Bounds on the spin states of two spin-1 ions joined by two ligands at 90°

The cluster has eight orbitals and 12 electrons, with model parameters in eV:
- ions A and B: orbitals d₁ and d₂ at ε = −4.4; U = 4, J = 0.8
- ligands L and M: orbitals x and y at ε = −6; U = 4, J = 1.2
Each atom has Σ εᵢnᵢ + U Σ nᵢ↑nᵢ↓, plus Kanamori's (U − 5J/2)nᵢnⱼ − 2J Sᵢ·Sⱼ + J(c†ᵢ↑c†ᵢ↓cⱼ↓cⱼ↑ + h.c.) for each pair of its orbitals. The hopping −t Σσ (c†ᵢσ cⱼσ + h.c.) has t = 1.06 for A(d₁)–L(x), A(d₁)–L(y), B(d₁)–L(y), A(d₁)–M(x), A(d₁)–M(y) and B(d₁)–M(y); t = −1.06 for B(d₁)–L(x) and B(d₁)–M(x).

E(S) is this finite model's lowest energy with total spin S, measured from −38.4 eV, the rounded minimum without hopping. Which spin is lowest, and how much of the Hilbert space does a proof need?

Bounds are rounded outwards (lower ones down, upper ones up, after a tiny safety margin that can shift even round values). Unless stated otherwise, differences and percentages come from the printed numbers.

Write n(s) for an atom with n electrons and spin s. The atomic multiplets used below are
- A and B: 1(1/2) at −4.4; 2(1) at −7.2; 2(0) at −5.6 and −4; 3(1/2) at −5.2; 4(0) at −1.6
- L and M: 2(1) at −11.6; 3(1/2) at −12; 4(0) at −12

Sort the states of spin S into classes by the multiplet on each atom, merging classes that differ by a symmetry of the bond pattern. If a state's parts have lengths xₖ, then ⟨H⟩ ≥ Σ fₖxₖ² − 2Σ τₖₗxₖxₗ, where fₖ is class k's atomic energy and τₖₗ, for l < k, is the norm of the hopping between two classes. So this comparison matrix's lowest eigenvalue bounds E(S) from below. H also conserves the parity of the electron count in each of {A(d₁), L(x), L(y), M(x), M(y), B(d₁)}, A(d₂) and B(d₂), so each parity sector can have its own matrix, and E(S) is at least the least of their bounds. Numerically a lowest state lies in (even, even, even) for S = 0, (odd, odd, even) for S = 1 and (even, odd, odd) for S = 2. There the matrix has 28 classes for S = 0, 21 classes for S = 1 and four classes for S = 2, of which the table lists the main ones.

class | A L M B | f | τ to earlier rows, S = 0 | τ to earlier rows, S = 1 | τ to earlier rows, S = 2 | x² at the bound, S = 0 | true weight
1 | 2(1) 4(0) 4(0) 2(1) | 0 | no such state | no such state | – | – | –
2 | 2(1) 4(0) 4(0) 2(0) | 1.6 | no such state | – | no such state | – | –
3 | 3(1/2) 4(0) 3(1/2) 2(1) | 2 | no such state | 2.12 to 2 | 3.00 to 1 | – | –
4 | 2(0) 4(0) 4(0) 2(0) | 3.2 | – | no such state | no such state | 0.057 | 0.079
5 | 2(1) 4(0) 4(0) 2(0) | 3.2 | no such state | 2.12 to 3 | no such state | – | –
6 | 3(1/2) 4(0) 3(1/2) 2(0) | 3.6 | 3.00 to 4 | 2.12 to 2 | no such state | 0.281 | 0.310
7 | 3(1/2) 3(1/2) 3(1/2) 3(1/2) | 4 | 2.12 to 6 | 2.12 to 3, 1.84 to 6 | 2.12 to 3 | 0.153 | 0.161
8 | 3(1/2) 4(0) 2(1) 3(1/2) | 4.4 | 1.84 to 6 | 1.50 to 3, 1.50 to 6 | 2.12 to 3 | 0.084 | 0.104
9 | 2(0) 4(0) 4(0) 2(0) | 4.8 | 2.12 to 6 | no such state | no such state | 0.053 | 0.066
10 | 3(1/2) 4(0) 4(0) 1(1/2) | 4.8 | 1.50 to 6 | 2.60 to 3, 1.50 to 6 | no such state | 0.036 | <10⁻⁵
11 | 3(1/2) 4(0) 3(1/2) 2(0) | 5.2 | 2.12 to 7, 1.84 to 8, 2.12 to 9, 1.50 to 10 | 2.12 to 5, 1.84 to 7, 1.30 to 8, 1.50 to 10 | no such state | 0.134 | 0.128
12 | 4(0) 3(1/2) 3(1/2) 2(1) | 5.6 | no such state | 2.12 to 3 | no such state | – | –
13 | 4(0) 3(1/2) 3(1/2) 2(0) | 7.2 | 2.12 to 6 | 2.12 to 6 | no such state | 0.032 | 0.027
14 | 4(0) 3(1/2) 2(1) 3(1/2) | 8 | 2.12 to 7, 2.12 to 8, 1.84 to 13 | 2.12 to 7, 1.50 to 8, 1.84 to 12, 1.84 to 13 | no such state | 0.037 | 0.038
the rest | … | … | … | … | … | 0.133 | 0.087

With their entries unrounded, the whole matrices' lowest eigenvalues are at least −3.439, −4.663 and −2.673. Next, keep all states below a cut in f. Alone they give an upper bound. Keeping their coupling to the rest, whose own block is replaced by floors from its comparison matrix, gives a lower bound. For S = 0 the cuts keep 1, 17, 129, 214 and 317 of 336 states. The last row is a verified diagonalization, and the others took 1.5 s in all.

method | E(0) | E(1) | E(2)
classes by charge alone | ≥ −5.732 | ≥ −5.018 | ≥ −3.213
classes by multiplet | ≥ −5.178 | ≥ −5.837 | ≥ −3.213
classes by multiplet and parity | ≥ −3.707 | ≥ −4.663 | ≥ −2.673
cut at 1 eV | [−3.707, 0.001] | [−4.663, 0.001] | [−2.673, 0.001]
cut at 3 eV | [−3.707, −2.160] | [−4.663, −2.160] | [−2.673, −2.160]
cut at 6 eV | [−3.016, −2.489] | [−2.870, −2.563] | [−2.673, −2.672]
cut at 10 eV | [−2.785, −2.623] | [−2.743, −2.640] | [−2.673, −2.672]
cut at 16 eV | [−2.758, −2.721] | [−2.740, −2.739] | [−2.673, −2.672]
all states | [−2.7577, −2.7576] | [−2.7392, −2.7391] | [−2.6725, −2.6724]

For S = 0 the multiplet bound in the sector shown misses the last row's upper end by 0.6814 eV, or 25% of |E(0)|, which measures the gain from hopping. Making the true state's couplings between classes all negative accounts for 1% of the unrounded slack; that part is interference around loops of classes. Finer classes needn't help: for S = 1, splitting the charge classes by multiplet lowers the bound. The ground state is a singlet, and the triplet is 18.4 to 18.6 meV higher. Given its upper bound, the rows down to the cut at 10 eV already exclude the other spins shown. Comparing the bounds by multiplet and parity with each other would wrongly favour S = 1. Successive intervals from S = 0 are in the ratio 1 : 3.61, where a Heisenberg coupling gives 1 : 2 and pure double exchange gives equal ones.

With every hopping scaled, the bound by multiplet and parity and a numerical eigenvector give these brackets.

factor | E(0) | E(1) | E(2) | width/|E(0)|
0.25 | [−0.275, −0.261] | [−0.300, −0.261] | [−0.26292, −0.26291] | 5.4%
0.5 | [−1.032, −0.897] | [−1.251, −0.901] | [−0.90998, −0.90997] | 15%
1.5 | [−7.851, −6.632] | [−8.967, −5.659] | [−4.64357, −4.64356] | 18%
2 | [−12.426, −10.634] | [−13.395, −8.679] | [−6.68396, −6.68395] | 17%